A relativistic kinetic energy with a quadratic-plus-quartic potential on the line

(a) A particle on the line has H = √(p² + M²) + V with M = 0 and V = 4x⁴ + x² (ħ = c = 1). Enclose its lowest energy E₀.
(b) As in (a), with V = 4x⁴ + 2x².
(c) As in (a), with V = 4x⁴ + 9x².

Bounds are rounded outwards (lower ones down, upper ones up). Gaps and percentages come from the rounded numbers as printed.

(a) As e^(−t|p|) preserves positivity, Barta's |p| ≥ (|p|φ)/φ holds for φ > 0. On the Poisson kernel b(b² + x²)^(−1), |p| acts as −∂/∂b. Take x > 0, since all terms are even.

φ = (9/16 + x²)^(−1) gives |p| ≥ (3/4 − 4x²/3)/(9/16 + x²). With U = V + (3/4 − 4x²/3)/(9/16 + x²),
  (16x² + 9)(U − 49/50) = 64x⁶ + 52x⁴ − 2101x²/75 + 159/50 = (x² − 1/5)²(64x² + 388/5) + 7x²/15 + 19/250 ≥ 0
so E₀ ≥ 49/50 = 0.98.

Upper bound. The state ψ = e^(−a²x²/2) has ⟨H⟩ = a/√π + 3/a⁴ + 1/(2a²). That is least near a = 1.95, and a = 2 gives E₀ ≤ 2/√π + 3/16 + 1/8 = 5/16 + 2/√π < 1.441.

So 0.980 ≤ E₀ ≤ 1.441, a gap of 32% of the height above M + min V (1.44). Numerically (uncertified) E₀ ≈ 1.4353. On the same scale the lower bound misses it by 32%, and the upper by 0.40%.

(b) φ = (4/9 + x²)^(−1) gives |p| ≥ (2/3 − 3x²/2)/(4/9 + x²). With U = V + (2/3 − 3x²/2)/(4/9 + x²),
  (9x² + 4)(U − 28/25) = 36x⁶ + 34x⁴ − 779x²/50 + 38/25 = (x² − 1/5)²(36x² + 883/40) + (1053/40)(x² − 7/45)² ≥ 0
so E₀ ≥ 28/25 = 1.12.

Upper bound. The state ψ = e^(−a²x²/2) has ⟨H⟩ = a/√π + 3/a⁴ + 1/a². That is least near a = 2.05, and a = 2 gives E₀ ≤ 2/√π + 3/16 + 1/4 = 7/16 + 2/√π < 1.566.

So 1.120 ≤ E₀ ≤ 1.566, a gap of 29% of the height above M + min V (1.56). Numerically (uncertified) E₀ ≈ 1.5627. On the same scale the lower bound misses it by 28%, and the upper by 0.21%.

(c) φ = (1/4 + x²)^(−1) gives |p| ≥ (1/2 − 2x²)/(1/4 + x²). With U = V + (1/2 − 2x²)/(1/4 + x²),
  (4x² + 1)(U − 7/4) = 16x⁶ + 40x⁴ − 6x² + 1/4 = 36(x² − 1/12)² + 16x⁶ + 4x⁴ ≥ 0
so E₀ ≥ 7/4 = 1.75.

Upper bound. The state ψ = e^(−a²x²/2) has ⟨H⟩ = a/√π + 3/a⁴ + 9/(2a²). That is least near a = 2.67, and a = 5/2 gives E₀ ≤ 5/(2√π) + 48/625 + 18/25 < 2.208.

So 1.750 ≤ E₀ ≤ 2.208, a gap of 21% of the height above M + min V (2.19). Numerically (uncertified) E₀ ≈ 2.1916. On the same scale the lower bound misses it by 20%, and the upper by 0.75%.